Can H₄³⁺ as an uneven chain hold together at any size?

Nuclei 1–4, each of charge 1, are fixed on the z axis at 0, a, 2.5a and 3.5a. An electron in ℝ³, at distances r₁, …, r₄ from them, has H = −½Δ − 1/r₁ − 1/r₂ − 1/r₃ − 1/r₄ in atomic units. Does its ground energy E(a), plus the nuclear repulsion, ever fall below hydrogen's −0.5? If the charges are multiplied by t, below which t* does some size fall under the scaled atom's −0.5t²?

Bounds are rounded outwards (lower ones down, upper ones up), with coefficients of −1/a² rounded up and sizes after "up to" rounded down. The gap comes from the printed bounds.

The point group D∞h makes the sites within {1,4} and {2,3} equivalent. The repulsion is u/a with u = 2/1 + 1/1.5 + 2/2.5 + 1/3.5, which with exact distances is between 3.75 and 3.76. So H₄³⁺ can be bound only where B = a(−0.5 − E) exceeds u.

Large a. For any vector field F, ‖∇ψ + Fψ‖² ≥ 0 shows that E is above the least value of W = potential + ½div F − ½F². Take F radial, of size Z(1 − r²/(0.5a)²), within 0.5a of each nucleus Z, and zero elsewhere. There the other charges Z′, at distances xa, attract by at most Φ/a + Gr/a², with Φ = Σ Z′/x and G = Σ Z′/(x(x − 0.5)). So W ≥ −Z²/2 − Φ/a − Gr/a² + (Z²r²/2 − 2Zr)/(0.5a)². Minimizing over r leaves −Z²/2 − Φ/a − (2 + 0.25G/Z)²/(0.5a²). Outside, W is harmonic, and it jumps up on leaving a sphere, so it is no lower. With exact distances and Φ and G rounded up, E is above the least of these:
site 1: Φ = 1/1 + 1/2.5 + 1/3.5 ≈ 1.69 and G = 1/(1×0.5) + 1/(2.5×2) + 1/(3.5×3) ≈ 2.3, giving −0.5 − 1.69/a − 13.3/a²;
site 2: Φ = 1/1 + 1/1.5 + 1/2.5 ≈ 2.07 and G = 1/(1×0.5) + 1/(1.5×1) + 1/(2.5×2) ≈ 2.87, giving −0.5 − 2.07/a − 14.8/a².

Small a. E rises with a (Lieb–Simon) from the united atom's −8, so B ≤ u up to a = 3.75/7.5 ≥ 0.5. Birman–Schwinger floors carry that on. They keep 8 shells of Sturmians a site, and overstate the attraction by giving all later shells the next one's strength, 1/9:
E(0.5) ≥ −3.78 covers a ≤ 3.75/3.28, so up to 1.1.
E(1.1) ≥ −2.37 covers a ≤ 3.75/1.87, so up to 2.
E(2) ≥ −1.62 covers a ≤ 3.75/1.12, so up to 3.3.
E(3.3) ≥ −1.2 covers a ≤ 3.75/0.7, so up to 5.3.
E(5.3) ≥ −0.978 covers a ≤ 3.75/0.478, so up to 7.8.
E(7.8) ≥ −0.91 covers a ≤ 3.75/0.41, so up to 9.1.
From 9.1 on, the large-a formula gives B ≤ 3.70 ≤ 3.75. So no size of this H₄³⁺ is bound. With 1, 2, 3, 4 and 6 shells the steps only get to 1.2, 2.3, 3.4, 4.6 and 6.9. It takes 6 steps with 8 shells (0.2 s) and 5 steps with 12 shells (0.3 s).

Charges times t, at size a/t, have t² times the energy and t³ times the repulsion, so t* = sup B/u. (Below it the cluster beats one atom and bare nuclei, though it may still break up in other ways.) The floors below use 20 shells, or where starred Neumann bracketing with a sphere around each nucleus. Between rows E rises, and a²E lies above its chord, being a minimum of functions linear in a. That gives a ceiling on B throughout the stretch from the row before. The last column, from Gaussians, is uncertified.
a | E ≥ | B ≤ | B ≤, throughout | B ≈
0.5 | −3.773 | 1.64 | 1.89 | 1.64
1 | −2.513 | 2.02 | 2.02 | 2.01
1.5 | −1.935 | 2.16 | 2.16 | 2.15
2 | −1.601 | 2.21 | 2.21 | 2.20
2.5 | −1.384 | 2.21 | 2.23 | 2.21
3 | −1.233 | 2.20 | 2.22 | 2.19
4 | −1.039 | 2.16 | 2.22 | 2.14
5 | −0.9258 | 2.13 | 2.18 | 2.10
6 | −0.8548 | 2.13 | 2.16 | 2.08
8 | −0.7731 | 2.19 | 2.24 | 2.07
10 | −0.7286 | 2.29 | 2.31 | 2.07
12 | −0.7020 | 2.43 | 2.43 | 2.07
15 | −0.6796 | 2.70 | 2.71 | 2.07
20 | −0.6359* | 2.72 | 2.89 | 2.07
Beyond 20, the large-a formula gives B ≤ 2.81. At a = 2.5 a Sturmian trial function has E ≤ −1.379, so B reaches 2.19. The ceiling 2.89 comes from 15 ≤ a ≤ 20, where B is really about 2.07, so most of the slack there is in the floors. So 2.19/3.76 ≤ t* ≤ 2.89/3.75, or t* is in [0.582, 0.771], a gap of 32% of the lower end.